Weighted Anderson clusters for a spin-1 Heisenberg strip with four sites and two triangles per cell

Each cell n ∈ ℤ has spins aₙ, bₙ, cₙ and dₙ of length 1 (ħ = 1), and

H = Σₙ [aₙ·bₙ + aₙ·cₙ + aₙ·dₙ + dₙ·aₙ₊₁ + bₙ·cₙ + dₙ·dₙ₊₁].

Bound the ground-state energy per cell, e, by sharing each coupling among its copies in a finite cluster, equally and then optimally.

Gaps come from the printed, rounded bounds. A tiny safety margin can put a bound just below a level that is a round number.

If the translates of K add up to H, then e is at least K's lowest level. All bounds are verified and rounded outwards. On the consecutive sites d₁, a₂, b₂, c₂, d₂, a₃ (written d₁…a₃), equal shares give

K = a₂·b₂ + a₂·c₂ + a₂·d₂ + (1/2) (d₁·a₂ + d₂·a₃) + b₂·c₂ + d₁·d₂.

The lowest sectors of K begin at −5.152 for total spin 0 (15 multiplets), −5.6102 for 1 (36), −5.049 for 2 (40) and −3.784 for 3 (29). So e ≥ −5.611.

The lowest multiplet has ⟨d₁·a₂⟩ = 0.49 and ⟨d₂·a₃⟩ = −1.20. To first order, moving part of a positive coupling to a copy with a higher mean raises the level. Optimizing and rounding gives

K = a₂·b₂ + a₂·c₂ + a₂·d₂ + d₁·a₂ + b₂·c₂ + d₁·d₂.

The lowest sectors of K begin at −5.00000 for total spin 0, −5.00000 for 1, −5.00000 for 2 and −4 for 3. So e ≥ −5.00001. These shares leave a₃ out altogether.

Matrix-product states of bond dimension χ give e ≤ −4.013 (χ = 2), −4.425 (χ = 4), −4.670 (χ = 8), −4.712 (χ = 16), −4.737 (χ = 32) and −4.738 (χ = 48). For 5 of the 10 clusters tried, picked by their results, the table has the lower bound with equal shares, that level's total spin, and the bound with optimized shares. A gap is the distance to −4.738 as a fraction of |e| ≈ 4.738.

cluster | spins | states | equal shares | total spin | gap | optimized | gap | time
d₁…d₂ | 5 | 243 | −5 | degenerate | 5.5% | −5 | 5.5% | 0.01 s
c₁…d₂ | 6 | 729 | −5 | degenerate | 5.5% | −5 | 5.5% | 0.02 s
b₁…d₂ | 7 | 2187 | −5.50001 | degenerate | 16% | −5.00001 | 5.5% | 0.04 s
a₁…d₂ | 8 | 6561 | −5.560 | 0 | 17% | −5.00001 | 5.5% | 0.3 s
d₁…d₃ | 9 | 19683 | −4.882 | 1 | 3.0% | −4.850 | 2.4% | 0.7 s

So −4.850 ≤ e ≤ −4.738. The lower bound comes from the row d₁…d₃, whose shares are listed below.

On d₁…d₃, the rounded shares below, listed from left to right, prove e ≥ −4.850. At the optimum, some state of the lowest level gives all copies of a term one mean. The means are uncertified.

term | copies' means at equal shares | new shares | common mean at the optimum | trial state
aₙ·bₙ | −0.87, −0.87 | 0.5, 0.5 | −0.895 | −0.911
aₙ·cₙ | −0.87, −0.87 | 0.5, 0.5 | −0.895 | −0.907
aₙ·dₙ | −0.13, −0.74 | 0.55, 0.45 | −0.416 | −0.421
dₙ·aₙ₊₁ | −0.74, −0.13 | 0.45, 0.55 | −0.416 | −0.424
bₙ·cₙ | −1.00, −1.00 | 0.5, 0.5 | −1.000 | −1.000
dₙ·dₙ₊₁ | −1.27, −1.27 | 0.5, 0.5 | −1.226 | −1.075

With coupling J on dₙ·dₙ₊₁, the cluster d₁…a₃ has these rounded best shares. The upper bounds use χ ≤ 16.

J | equal-share bound | shares of dₙ·aₙ₊₁ | e ≥ | e ≤
0.25 | −4.949 | 1, 0 | −4.75 | −4.667
0.5 | −4.969 | 1, 0 | −4.5 | −4.461
1.5 | −6.440 | 1, 0 | −6 | −5.299
2 | −7.339 | 1, 0 | −7 | −5.937